Anticommuting sets for a compass model on an infinite decorated chain of four sites per cell

Each site has a spin ½ with Pauli matrices X, Y, Z, and a string is a product of these. H is the sum of h over all shifts of the site numbers by multiples of 4. Enclose the ground-state energy per cell, e₀, for
  (a) h = X₁X₂ + Z₁Z₃ + X₃X₄ + Y₃Y₅ + X₃X₇ + 2X₄X₅
  (b) h = −X₁X₂ − Z₁Z₃ − X₃X₄ − Z₃Z₅ − X₃X₇ − Y₄Y₅
  (c) h = 2X₁X₂ + Z₁Z₃ + 2X₃X₄ + 2Z₃Z₅ + Y₃Y₇ + 2Y₄Y₅

Bounds are rounded outwards (lower ones down, upper ones up). Percentages come from the rounded numbers as printed.

(a) Giving each term its own lowest eigenvalue, e₀ ≥ −7. After averaging the state over shifts, a string and its shifts have the same mean. These terms anticommute:
  X₁X₂ with Z₁Z₃
  Z₁Z₃ with X₃X₄, Y₃Y₅, X₃X₇
  X₃X₄ with Y₃Y₅
  Y₃Y₅ with X₃X₇, X₄X₅, X₅X₆, Z₅Z₇
  X₃X₇ with Z₅Z₇, Y₇Y₉
  X₄X₅ with Z₅Z₇
A sum Σ aP of mutually anticommuting strings squares to Σ a², so it is at least −√(Σ a²). Splitting the terms into such groups,
  2X₄X₅ + Y₃Y₅ + Z₅Z₇ ≥ −√(4 + 1 + 1) = −√6
  X₁X₂ + X₃X₄ + X₃X₇ ≥ −3 (term by term)
and e₀ ≥ −3 − √6 ≥ −5.4495.

Putting a = ⟨P⟩ gives Σ⟨P⟩² ≤ 1 on any such set. These inequalities can be added with weights, even where the sets overlap. The weighted sets
  1 × {Z₁Z₃, X₃X₄, Y₃Y₅}
  1 × {Z₁Z₃, Y₃Y₅, X₃X₇}
  2 × {Y₃Y₅, X₄X₅, Z₅Z₇}
  1 × {Y₃Y₅, X₅X₆, Z₅Z₇}
add up to ⟨X₁X₂⟩² + 5⟨Z₁Z₃⟩² + ⟨X₃X₄⟩² + 5⟨Y₃Y₅⟩² + ⟨X₃X₇⟩² + 2⟨X₄X₅⟩² ≤ 5. By Cauchy–Schwarz, with each squared coupling divided by its coefficient in that sum,
  ⟨h⟩² ≤ 5·(1 + 1/5 + 1 + 1/5 + 1 + 4/2) = 27,
so e₀ ≥ −3√3 ≥ −5.1962.

For an upper bound, start from the uniform mixture with X₁X₂ = X₃X₄ = X₄X₅ = X₃X₇ = −1, repeated every four sites. With c = cos θ and s = sin θ, U = exp(iθG/2) has U†PU = cP + i·sPG if P anticommutes with G. Apply U, with all its repeats, in turn for
  G = X₄Y₅Z₇, c₁ = 40/41, s₁ = 9/41
  G = Y₃Z₅X₆, c₂ = 40/41, s₂ = −9/41
Only products of the fixed strings have nonzero means in the starting state, so ⟨X₁X₂⟩ = ⟨X₃X₄⟩ = ⟨X₄X₅⟩ = −c₁c₂ = −1600/1681, ⟨Z₁Z₃⟩ = −s₁c₂ = −360/1681, ⟨Y₃Y₅⟩ = c₁s₂ = −360/1681, ⟨X₃X₇⟩ = −c₁²c₂² = −2560000/2825761. This gives ⟨h⟩ = −1600/1681 − 360/1681 − 1600/1681 − 360/1681 − 2560000/2825761 + 2·(−1600/1681) ≤ −5.1415.

Hence −5.1962 ≤ e₀ ≤ −5.1415, a gap of 1.1% of the trial energy's depth below the spectrum's mean (at 0). A ring of 12 sites, which the trial state does not fit, gives −4.548 (uncertified).

(b) Term by term, e₀ ≥ −6. These terms anticommute:
  X₁X₂ with Z₁Z₃
  Z₁Z₃ with X₃X₄, X₃X₇
  X₃X₄ with Z₃Z₅, Y₄Y₅
  Z₃Z₅ with X₃X₇, Y₄Y₅, X₅X₆
  X₃X₇ with Z₅Z₇, Z₇Z₉
  Y₄Y₅ with X₅X₆, Z₅Z₇
Grouping the terms,
  −Z₁Z₃ − X₃X₇ ≥ −√(1 + 1) = −√2
  −X₃X₄ − Z₃Z₅ − Y₄Y₅ ≥ −√(1 + 1 + 1) = −√3
  −X₁X₂ ≥ −1
and e₀ ≥ −1 − √2 − √3 ≥ −4.1463.

The weighted sets
  2 × {X₃X₄, Z₃Z₅, Y₄Y₅}
  1 × {Z₃Z₅, Y₄Y₅, X₅X₆}
  2 × {Z₁Z₃, X₃X₇}
  1 × {Y₄Y₅, X₅X₆, Z₅Z₇}
add up to 2⟨X₁X₂⟩² + 3⟨Z₁Z₃⟩² + 2⟨X₃X₄⟩² + 3⟨Z₃Z₅⟩² + 2⟨X₃X₇⟩² + 4⟨Y₄Y₅⟩² ≤ 6. By Cauchy–Schwarz,
  ⟨h⟩² ≤ 6·(1/2 + 1/3 + 1/2 + 1/3 + 1/2 + 1/4) = 29/2,
so e₀ ≥ −√58/2 ≥ −3.8079.

For an upper bound, start from the uniform mixture with X₁X₂ = X₃X₄ = X₃X₇ = 1, repeated every four sites. Apply U, with all its repeats, in turn for
  G = Y₄Z₅X₆, c₁ = 15/17, s₁ = −8/17
  G = Y₃X₄Z₅, c₂ = 40/41, s₂ = 9/41
  G = Y₁X₂Z₃, c₃ = 40/41, s₃ = 9/41
Then ⟨X₁X₂⟩ = ⟨X₃X₄⟩ = c₁c₂c₃ = 24000/28577, ⟨Z₁Z₃⟩ = c₁c₂s₃ = 5400/28577, ⟨Z₃Z₅⟩ = c₁s₂c₃ = 5400/28577, ⟨X₃X₇⟩ = c₂²c₃² = 2560000/2825761, ⟨Y₄Y₅⟩ = −s₁ = 8/17. This gives ⟨h⟩ = −24000/28577 − 5400/28577 − 24000/28577 − 5400/28577 − 2560000/2825761 − 8/17 ≤ −3.4341.

Hence −3.8079 ≤ e₀ ≤ −3.4341, a gap of 11% of the trial energy's depth below the spectrum's mean (at 0). A ring of 12 sites gives −3.494 (uncertified).

(c) Term by term, e₀ ≥ −10. These terms anticommute:
  X₁X₂ with Z₁Z₃
  Z₁Z₃ with X₃X₄, Y₃Y₇
  X₃X₄ with Z₃Z₅, Y₃Y₇, Y₄Y₅
  Z₃Z₅ with Y₃Y₇, Y₄Y₅, X₅X₆
  Y₃Y₇ with Z₅Z₇, X₇X₈, Z₇Z₉
  Y₄Y₅ with X₅X₆, Z₅Z₇
Grouping the terms,
  Z₁Z₃ + 2X₃X₄ + Y₃Y₇ ≥ −√(1 + 4 + 1) = −√6
  2Z₃Z₅ + 2Y₄Y₅ + 2X₅X₆ ≥ −√(4 + 4 + 4) = −2√3
and e₀ ≥ −2√3 − √6 ≥ −5.9136.

The weighted sets
  1 × {X₃X₄, Z₃Z₅, Y₄Y₅}
  3 × {Z₃Z₅, Y₄Y₅, X₅X₆}
  2 × {Z₁Z₃, X₃X₄, Y₃Y₇}
add up to 3⟨X₁X₂⟩² + 2⟨Z₁Z₃⟩² + 3⟨X₃X₄⟩² + 4⟨Z₃Z₅⟩² + 2⟨Y₃Y₇⟩² + 4⟨Y₄Y₅⟩² ≤ 6. By Cauchy–Schwarz,
  ⟨h⟩² ≤ 6·(4/3 + 1/2 + 4/3 + 4/4 + 1/2 + 4/4) = 34,
so e₀ ≥ −√34 ≥ −5.8310.

For an upper bound, start from the uniform mixture with X₁X₂ = X₃X₄ = −1, repeated every four sites. Apply U, with all its repeats, in turn for
  G = Y₄Z₅X₆, c₁ = 15/17, s₁ = −8/17
  G = Z₃Y₅X₆, c₂ = 15/17, s₂ = 8/17
  G = Y₁X₂Z₃, c₃ = 40/41, s₃ = 9/41
Then ⟨X₁X₂⟩ = ⟨X₃X₄⟩ = −c₁c₂c₃ = −9000/11849, ⟨Z₁Z₃⟩ = −c₁c₂s₃ = −2025/11849, ⟨Z₃Z₅⟩ = −c₁s₂c₃ = −4800/11849, ⟨Y₃Y₇⟩ = 0, ⟨Y₄Y₅⟩ = s₁ = −8/17. This gives ⟨h⟩ = 2·(−9000/11849) − 2025/11849 + 2·(−9000/11849) + 2·(−4800/11849) + 2·(−8/17) ≤ −4.9605.

Hence −5.8310 ≤ e₀ ≤ −4.9605, a gap of 18% of the trial energy's depth below the spectrum's mean (at 0). A ring of 12 sites gives −5.209.